Bound states of a network with four attractive vertices and two leads

The wires are AC, EF, HI of length 1; AB, CE, EH, IK, JK of length 2; BD, FG, HJ of length 3. Half-infinite leads start at I and K. A continuous ψ has the energy ∫ψ′² + Σαψ(vertex)², with α = −1 at C and E; α = −1/2 at A and D; α = 0 at H, I and K; α = 1 at B, G and J; α = 3 at F. Count the levels λ = −κ² below the continuum, and bound them.

Bounds on λ and κ are rounded outwards (lower ones down, upper ones up), and for the supersolution κ coth κℓ is rounded down and κ/sinh κℓ up. Percentages and factors come from the printed bounds, and are rounded up.

For given vertex values, named after the vertices, the least energy is approached with ψ linear on the wires and nearly constant on the leads:

A² + 11B²/6 + C²/2 − D²/6 + E² + 13F²/3 + 4G²/3 + 11H²/6 + 3I²/2 + 11J²/6 + K² − AB − 2AC − 2BD/3 − CE − 2EF − EH − 2FG/3 − 2HI − 2HJ/3 − IK − JK
= −(1/6)(D + 2B)² + (5/2)(B − A/5)² + (9/10)(A − 10C/9)² − (11/18)(C + 9E/11)² + (4/3)(G − F/4)² + (17/4)(F − 4E/17)² + (439/374)(E − 187H/439)² + (2134/1317)(H − 1317I/2134 − 439J/2134)² + (942/1067)(I − 439J/1884 − 1067K/1884)² + (6469/3768)(J − 2323K/6469)² + (3205/6469)K².

With two negative squares, there are exactly two negative levels.

Cutting every wire at its midpoint lowers all levels, and forcing ψ = 0 at a vertex's neighbours raises the lowest. Either way, each attractive vertex is left at the centre of a star, whose κ solves one equation.

vertex | cut star | pinned star
A | κ[tanh(κ/2) + tanh(κ)] = 1/2, κ ≤ 0.602 | unbound: Σ1/ℓ = 3/2 ≥ 1/2
C | κ[tanh(κ/2) + tanh(κ)] = 1, κ ≤ 0.888 | unbound: Σ1/ℓ = 3/2 ≥ 1
D | κ[tanh(3κ/2)] = 1/2, κ ≤ 0.661 | κ[coth(3κ)] = 1/2, κ ≥ 0.429
E | κ[tanh(κ/2) + 2 tanh(κ)] = 1, κ ≤ 0.67 | unbound: Σ1/ℓ = 2 ≥ 1

So −0.789 ≤ λ₁ ≤ −0.184.

For given vertex values, the least energy plus κ²∫ψ² is a quadratic form. Its matrix Q has the diagonal α + κ×(leads) + Σκ coth κℓ and the off-diagonals −κ/sinh κℓ. At κ = 0.6, (κ coth κℓ, κ/sinh κℓ) is (1.117, 0.943) for ℓ = 1; (0.719, 0.398) for ℓ = 2; (0.633, 0.204) for ℓ = 3. Rounded down and applied to (76, 15, 101, 24, 32, 7, 1, 7, 3, 1, 1), Q gives

A: 1.336×76 − 0.398×15 − 0.943×101 = 0.323
B: 2.352×15 − 0.398×76 − 0.204×24 = 0.136
C: 0.836×101 − 0.943×76 − 0.398×32 = 0.032
D: 0.133×24 − 0.204×15 = 0.132
E: 1.555×32 − 0.398×(101 + 7) − 0.943×7 = 0.175
F: 4.750×7 − 0.943×32 − 0.204×1 = 2.87
G: 1.633×1 − 0.204×7 = 0.205
H: 2.469×7 − 0.398×32 − 0.943×3 − 0.204×1 = 1.514
I: 2.436×3 − 0.943×7 − 0.398×1 = 0.309
J: 2.352×1 − 0.204×7 − 0.398×1 = 0.526
K: 2.038×1 − 0.398×(3 + 1) = 0.446

Such a positive vector with no negative row (a supersolution) makes Q positive semidefinite, so λ₁ ≥ −0.36. In general Q has one negative pivot for each level below −κ². Take the pivots from A to K.

At κ = 0.597 they are 1.33, 2.23, 0.132, 0.107, 0.288, 1.66, 1.61, 0.867, 1.41, 2.27, 1.83, and at 0.596 the negative one is I's −0.32, so −0.3565 ≤ λ₁ ≤ −0.3552.
At κ = 0.463 they are 1.21, 2.00, −0.127, 0.0085, 0.314, 1.63, 1.49, 0.499, 0.303, 1.29, 0.142, and at 0.462 the negative ones are C's −0.13 and F's −21, so −0.21437 ≤ λ₂ ≤ −0.21344.

Against those upper bounds, κ² of the deepest cut stars overstates the binding energies by at most a factor of 2.3 and a factor of 2.2, and the supersolution, with κ set just above the numerical ground state's, overstates the first by at most 1.4%.